A strict-correlation bound on the ground state of five electrons hopping on 9 sites of a square lattice

A finite lattice model has five spin-polarized electrons, at most one per site. The sites are A (0,0), B (0,1), C (1,1), D (0,2), E (1,2), F (1,3), G (2,3), H (1,4), J (2,4):

  A
  B C
  D E
    F G
    H J

The Coulomb pair energy 60/r is rounded to w = 60, 42, 30, 27, 21, 20, 19, 17, 15, 13 at squared distances r² = 1, 2, 4, 5, 8, 9, 10, 13, 17, 20. A trap 3r² around E gives the rounded site energies v = A 15, B 6, C 3, D 3, E 0, F 3, G 6, H 12, J 15. With n_i counting the particles on site i, the Hamiltonian is Ĥ = T + Σ v_i n_i + W, where W is the total repulsion and T hops with amplitude −t = −15 along the bonds AB, BC, BD, CE, DE, EF, FG, FH, GJ, HJ. E₀ is its lowest eigenvalue.

Bounds are rounded outwards (lower ones down, upper ones up). Gaps come from the printed numbers.

The pair energies are
   B  C  D  E  F  G  H  J
A 60 42 30 27 19 17 15 13
B    60 60 42 27 21 19 17
C       42 60 30 27 20 19
D          60 42 27 27 21
E             60 42 30 27
F                60 60 42
G                   42 60
H                      60

Upper bounds. Without hopping, the best configuration (list of occupied sites) is ACDGH, with repulsion 42 + 30 + 17 + 15 + 42 + 27 + 20 + 27 + 27 + 42 = 289 and site energy 39, so E₀ ≤ 328. A trial vector from diagonalizing 126 states gives E₀ ≤ 283.37, with ⟨n⟩ = A 0.93, B 0.16, C 0.84, D 0.86, E 0.20, F 0.09, G 0.77, H 0.85, J 0.30. Gaps are relative to the 44.63 that hopping gains.

Lower bounds. For any potential u, Ĥ = (T + Σ (v_i + u_i) n_i) + (W − Σ u_i n_i). The first part describes free fermions, and is at least the sum of its lowest filled levels, which are rounded down here. The second is classical, and is at least its minimum over the 126 configurations.
1. Take u = 0. The filled levels sum to −31.98 − 21.20 − 4.77 + 3.00 + 8.85 = −46.10. The classical minimum is 289, at ACDGH (tied with ACDHJ). So E₀ ≥ 242.90 (gap 91%).
2. Take u = −v, which leaves bare hopping. The filled levels sum to −35.76 − 28.63 − 12.34 + 0.00 + 0.00 = −76.73. The classical minimum is 289 + 39 = 328, at ACDGH. So E₀ ≥ 251.27 (gap 72%).
3. Take the mean field of the trial occupations, Σ_{j≠i} w_ij ⟨n_j⟩, rounded and shifted: u = (0, 98, 35, 31, 97, 97, 25, 11, 47). The filled levels sum to 11.51 + 11.89 + 24.80 + 27.80 + 36.28 = 112.28. The classical minimum is 334 − 339 = −5, at ABEFJ. So E₀ ≥ 107.28 (gap 395%).
4. Maximize over u, which is Kohn–Sham theory with the strictly correlated functional, and round: u = (0, 56, 47.5, 50.5, 68, 62.5, 51.5, 43, 43). The filled levels sum to 9.31 + 25.69 + 31.62 + 52.01 + 56.24 = 174.87. The classical minimum is 315 − 218.5 = 96.5, at ABEGH (tied with ACDFJ, ACDGH, BCDGH and BCEHJ). So E₀ ≥ 271.37 (gap 27%).

Before u is rounded, mixtures of the free ground states and of the classical minima share one density, A 0.95, B 0.23, C 0.82, D 0.77, E 0.23, F 0.23, G 0.72, H 0.77, J 0.28 (uncertified). The gap of 12.00 has two sources: the trial vector lies 2.85 above step 4's sum of levels and 9.15 above its classical minimum. Eight of the vector's likeliest configurations are
configuration | repulsion W | Σu | W − Σu above its minimum | probability
ACDGH | 289 | 192.5 | 0 | 0.412
ACDHJ | 289 | 184 | 8.5 | 0.117
ACDGJ | 298 | 192.5 | 9 | 0.070
ADEGH | 317 | 213 | 7.5 | 0.058
ACEGH | 322 | 210 | 15.5 | 0.048
ABDGH | 318 | 201 | 20.5 | 0.030
ACDFG | 336 | 212 | 27.5 | 0.030
BCDGH | 345 | 248.5 | 0 | 0.029

Changing the hopping, with u optimized anew and each gap relative to that hopping's gain:
t | E₀ ≥, with u = 0 | E₀ ≥, best u | E₀ ≤ | gap
1 | 303.1 | 327.009 | 327.604 | 150%
3 | 297.8 | 321.47 | 324.72 | 99.09%
10 | 267.4 | 293.38 | 303.22 | 40%
15 | 242.9 | 271.37 | 283.37 | 27%
30 | 167.1 | 199.69 | 216.39 | 15%
100 | −190.2 | −152.58 | −130.32 | 4.9%